Ground state of 7 particles with the Coulomb repulsion 1/r on an open cylinder

7 identical classical particles lie on the cylinder ρ = 1, 0 ≤ z ≤ 1 (ρ is the distance from the z axis). Each of the 21 pairs adds v = 1/r, with r the straight-line distance. Enclose the lowest energy E₀ over all configurations.

Bounds are rounded outwards (lower ones down, upper ones up). Gaps come from the printed bounds.

The tangent in r² at r = 1.71 gives v ≥ 0.87719 − 0.099996r² (rounded outwards). All points lie in a ball of squared radius 1.25, so Σ_pairs r² ≤ 61.25, and E₀ ≥ 12.296. A regular 7-gon at ρ = 1 has the distances 0.868, 1.564, 1.95. Unrounded, they give v = 1.152, 0.6395, 0.5129, so E₀ ≤ 16.14.

The best of 600 numerical descents (point group Cs), with its particles grouped by place on the meridian, and with distances and energies from the unrounded positions:
particles | ρ | z | azimuths φ (°) | nearest r | Σv within
4 | 1 | 0 | 0 94 167 261 | 1.18 to 1.3 | 3.8737
3 | 1 | 1 | 58 203 311 | 1.18 to 1.3 | 1.7650
Pairs between rows add 7.5554. The total, verified and rounded up, gives E₀ ≤ 13.195.

Let K(x, x′) = Σ_m K_m(s, s′) cos m(φ − φ′), s being the place on the meridian. If each K_m is a positive semidefinite form in a few functions of s, then Σ_ij K, with i = j included, is a sum of squares. Subtracting it and sharing the one-body terms among the pairs gives E₀ ≥ 21 min [v − 2K(x, x′) + W(x) + W(x′)] with W = −K(x, x)/6. With functions adapted to the trial configuration above, a semidefinite program picks K at sampled positions, and the minimum is then bounded rigorously on small cells that cover all positions. Its dual, the relaxed optimum, is a pair distribution that no configuration need have. The table gives its (uncertified) particle count and mean z in zones cut midway between the rows above. Gaps are relative to 7a|v′(a)| = 5.93, with a = 1.18 the median nearest distance.
functions for m = 0, 1, … | relaxed optimum | lower bound | gap | seconds
3 1 | 3.47 at ≈0, 3.53 at 1 | 12.295 | 15% | 5.4
3 2 1 1 | 3.47 at ≈0, 3.53 at 1 | 12.989 | 3.5% | 5.4
4 3 2 2 1 1 | 3.5 at ≈0, 3.5 at 1 | 13.056 | 2.3% | 5.0
5 4 3 3 3 2 2 1 | 3.5 at ≈0, 3.5 at 1 | 13.063 | 2.2% | 4.8
6 5 5 5 5 4 4 3 3 2 1 | 3.5 at ≈0, 3.5 at 1 | 13.067 | 2.2% | 6.2

A harmonic costs nothing on a thin ring where its own sum vanishes. On the trial's largest row, the unrounded angles give Σ_ij cos m(φ − φ′) = 0.1, 0.08, 1.11, 12.57, 1.52, 0.45, 6.19, 5.39, 2.3, 0.34 for m = 1 to 10. Of the best kernel's gap of 0.128 (with shares from unrounded values), 81% is the trial's Σ_ij K, led by m = 0 (33%), m = 1 (16%), m = 3 (12%) and m = 2 (10%). Passing from sampled positions to whole cells loses under 1%, and the rest is pairs above the minimum.

The number n of particles with z < 0.5 is 4 in the trial and 3.5 in the best kernel's relaxed optimum. Once n is fixed, pairs with two, one or no particles there can have separate minima. For n = 4 a new kernel gives 6 × 0.671995 + 12 × 0.625101 + 3 × 0.537368 ≥ 13.145. One more kernel is made for n = 0 to 3 together and one for n = 5 to 7 together (15 s in all), and each n takes the best bound from any kernel, the earlier ones included:
n | E, at least
0 to 1 | 13.836
2 | 13.511
3 | 13.148
4 | 13.145
5 | 13.619
6 | 14.137
7 | 14.654
Bounds above 13.195 rule out all but n = 3 and 4 for a ground state. In all, 13.145 ≤ E₀ ≤ 13.195, a gap of 0.84% against the tangent's 15%.